A lower bound worked in full for MgCCH, (3e, 3o)

The model geometry is linear, with these bond lengths in Å: Mg–C1 2.06; C1–C2 1.23; C2–H 1.08. H is the Coulomb Hamiltonian of 3 electrons in the 3 natural orbitals of a ²A₁ CASSCF/def2-SVP solution, with 11 inner orbitals (7 a₁, 2 b₁, 2 b₂) kept full.

Orbitals (C2v labels; main atomic weights):
1 (a₁): σ(C2–H); H 1s 41%, C2 2p 38%
2 (a₁): σ on Mg; Mg 3s 71%, Mg 3p 23%
3 (a₁): σ*(C2–H); H 1s 55%, C2 2s 23%

With E_pq = Σ_σ a†_pσ a_qσ, and leaving out the constant energy of the nuclei and inner orbitals, H = Σ h_pq E_pq + ½ Σ (pq|rs)(E_pq E_rs − δ_qr E_ps). The integrals below, rounded to whole millihartrees (mEh), define this finite model, whose lower bounds say nothing about the continuum. Those not related to them by permutation symmetry are zero.
h₁₁ = −1502, h₂₂ = −495, h₃₃ = −577, h₁₂ = 5, h₁₃ = 27, h₂₃ = 9
(11|11) = 697, (22|22) = 314, (33|33) = 732, (11|22) = 110, (11|33) = 686, (22|33) = 109
(13|13) = 168
(11|12) = −8, (11|13) = −14, (11|23) = −5, (12|13) = −1, (12|22) = 3, (12|33) = −9, (13|22) = −10, (13|23) = −3, (13|33) = 12, (22|23) = 2, (23|33) = −6

Enclose its lowest doublet energy E by a trial state and a certificate short enough to check.

Energy bounds are rounded outwards (lower ones down, upper ones up), and floors on eigenvalues and the certificate's constant are rounded down. Gaps come from the printed energies.

The determinant Φ with occupations |210⟩ has E₀ = 2h₁₁ + h₂₂ + (11|11) + 2(11|22) = −2582. These orthogonal functions have its spin:
E₃₁²Φ/2, with coupling to Φ (13|13) = 168, lies −2h₁₁ + 2h₃₃ − (11|11) + (33|33) − 2(11|22) + 2(22|33) = 1883 above it
On Φ and these, H − E₀ has the lower triangle [0; 168, 1883]. The coefficients 1, −0.09 give E ≤ −2582 − 14.9877/1.0081 ≤ −2596.86. Full CI, which is numerically exact, gives E ≤ −2596.881, so the correlation energy E₀ − E is 14.881 mEh.

On 3 electrons, H is a sum over pairs of K = (h + h′)/2 + v, where h and h′ act on the pair's two electrons and v is their repulsion. A doublet has on average 1.5 singlet and 1.5 triplet pairs. Each costs at least K's lowest eigenvalue for its spin (the D condition). The normalized pair 11 has 2×(−1502)/2 + 697 = −805.0, and 12 has (−1502 − 495)/2 + 110 ± 0. Here are K's blocks, as rounded lower triangles, each with a floor on its eigenvalues that was proved by exact elimination.
Singlet 11, 12, 13, 22, 23, 33: [−805.0; −7.8, −888.5; −0.7, −1.5, −185.5; 0, 7.8, 0, −181.0; −1.4, 3.5, −9.5, 9.2, −427.0; 168.0, −4.2, 36.1, 0, −2.1, 155.0] ≥ −889.6
Triplet 12, 13, 23: [−888.5; 0.5, −521.5; −3.5, −3.5, −427.0] ≥ −888.6
So E ≥ −1.5×889.6 − 1.5×888.6 = −2667.3, a gap of 473% of the correlation energy.

Holes give the Q condition. The full shell has the Fock elements F₁₁ = −1502 + 697 + 2×110 + 2×686 − 168 = 619, F₂₂ = −495 + 314 + 2×110 + 2×109 = 257, F₃₃ = −577 + 732 + 2×686 − 168 + 2×109 = 1577, F₁₂ = −15, F₁₃ = 5 and F₂₃ = −4, and the energy tr(h + F) = −121. Its 3 holes have −F for h and the same repulsion, and form 1.5 singlet and 1.5 triplet pairs.
Singlet 11, 12, 13, 22, 23, 33: [78.0; −0.7, −328.0; −23.3, −4.0, −244.0; 0, 14.8, 0, 57.0; −1.4, −12.5, −4.5, 5.7, −808.0; 168.0, −4.2, 13.4, 0, −5.7, −845.0] ≥ −875.6
Triplet 12, 13, 23: [−328.0; −2.0, −580.0; 12.5, 1.5, −808.0] ≥ −808.4
So E ≥ −121 − 1.5×875.6 − 1.5×808.4 = −2647.0, a gap of 337%.

Subtracting squares first does better. Let γ_pq = ⟨E_pq⟩ and Γ_pq,rs = Σ_στ ⟨a†_pσ a†_qτ a_sτ a_rσ⟩ = Γ_qp,sr = Γ_rs,pq in a real state, so that ⟨H⟩ = Σ h_pq γ_pq + ½ Σ (pr|qs) Γ_pq,rs. ‖B‖² is ⟨B†B⟩ summed over any spin components, P†_pq = a†_p↑a†_q↓ + a†_q↑a†_p↓ (one term if p = q), and σ_pq = a†_p σ a_q with Pauli's matrices.
s₁ = ‖P†₂₂ + 0.08P†₁₂‖² = 1.0128 − 0.0064γ₁₁ − 1.0064γ₂₂ − 0.16γ₁₂ + 0.0064Γ₁₂,₁₂ + 0.0064Γ₁₂,₂₁ + 0.5Γ₂₂,₂₂ + 0.16Γ₁₂,₂₂
s₂ = ‖σ₁₃ − 0.09σ₃₁‖² = 0.0243γ₁₁ + 3γ₃₃ − 2.0162Γ₁₃,₁₃ − 1.0081Γ₁₃,₃₁ + 0.54Γ₁₁,₃₃
s₃ = ‖E₂₂ − 0.5E₁₁ + 0.4E₁₃‖² = 0.25γ₁₁ + γ₂₂ + 0.16γ₃₃ − 0.4γ₁₃ + 0.25Γ₁₁,₁₁ − Γ₁₂,₁₂ + 0.16Γ₁₃,₃₁ + Γ₂₂,₂₂ − 0.4Γ₁₁,₁₃ + 0.8Γ₁₂,₃₂

In ⟨H⟩ − 131.6s₁ − 295.2s₂ − 13.4s₃, these coefficients change:
constant: −1.0128×131.6 ≥ −133.29
γ₁₁: −1502 + 0.0064×131.6 − 0.0243×295.2 − 0.25×13.4 ≈ −1511.68
γ₂₂: −495 + 1.0064×131.6 − 13.4 ≈ −375.96
γ₃₃: −577 − 3×295.2 − 0.16×13.4 ≈ −1464.74
γ₁₂: 10 + 0.16×131.6 ≈ 31.06
γ₁₃: 54 + 0.4×13.4 = 59.36
Γ₁₁,₁₁: 348.5 − 0.25×13.4 = 345.15
Γ₁₂,₁₂: 110 − 0.0064×131.6 + 13.4 ≈ 122.56
Γ₁₂,₂₁: −0.0064×131.6 ≈ −0.84
Γ₁₃,₁₃: 686 + 2.0162×295.2 ≈ 1281.18
Γ₁₃,₃₁: 168 + 1.0081×295.2 − 0.16×13.4 ≈ 463.45
Γ₂₂,₂₂: 157 − 0.5×131.6 − 13.4 = 77.8
Γ₁₁,₁₃: −28 + 0.4×13.4 = −22.64
Γ₁₁,₃₃: 168 − 0.54×295.2 ≈ 8.59
Γ₁₂,₂₂: 6 − 0.16×131.6 ≈ −15.06
Γ₁₂,₃₂: −20 − 0.8×13.4 = −30.72
Sharing each, unrounded, among its equal moments gives new integrals, and a new K.
Singlet 11, 12, 13, 22, 23, 33: [−821.38; −0.33, −822.10; 4.98, −1.50, 256.42; 0, 0.33, 0, −220.36; −1.41, −0.52, −4.24, 9.19, −811.35; 8.59, −4.24, 37.96, 0, −2.12, −732.74] ≥ −822.35
Triplet 12, 13, 23: [−820.42; 0.50, −670.48; 0.52, 1.76, −811.35] ≥ −820.46
So E ≥ −133.29 − 1.5×822.35 − 1.5×820.46 ≥ −2597.51, a gap of 4.2%, and with the short trial state −2597.51 ≤ E ≤ −2596.86.

What each square buys, with the weights optimized afresh each time:
square | E ≥ with those up to it | E ≥ with all but it
s₁ | −2611.6 | −2616.1
s₂ | −2601.4 | −2611.6
s₃ | −2597.5 | −2601.4

A semidefinite program over all squares of aa, a†a† and a†a (DQG) certifies −2596.882 (exact but for rounding).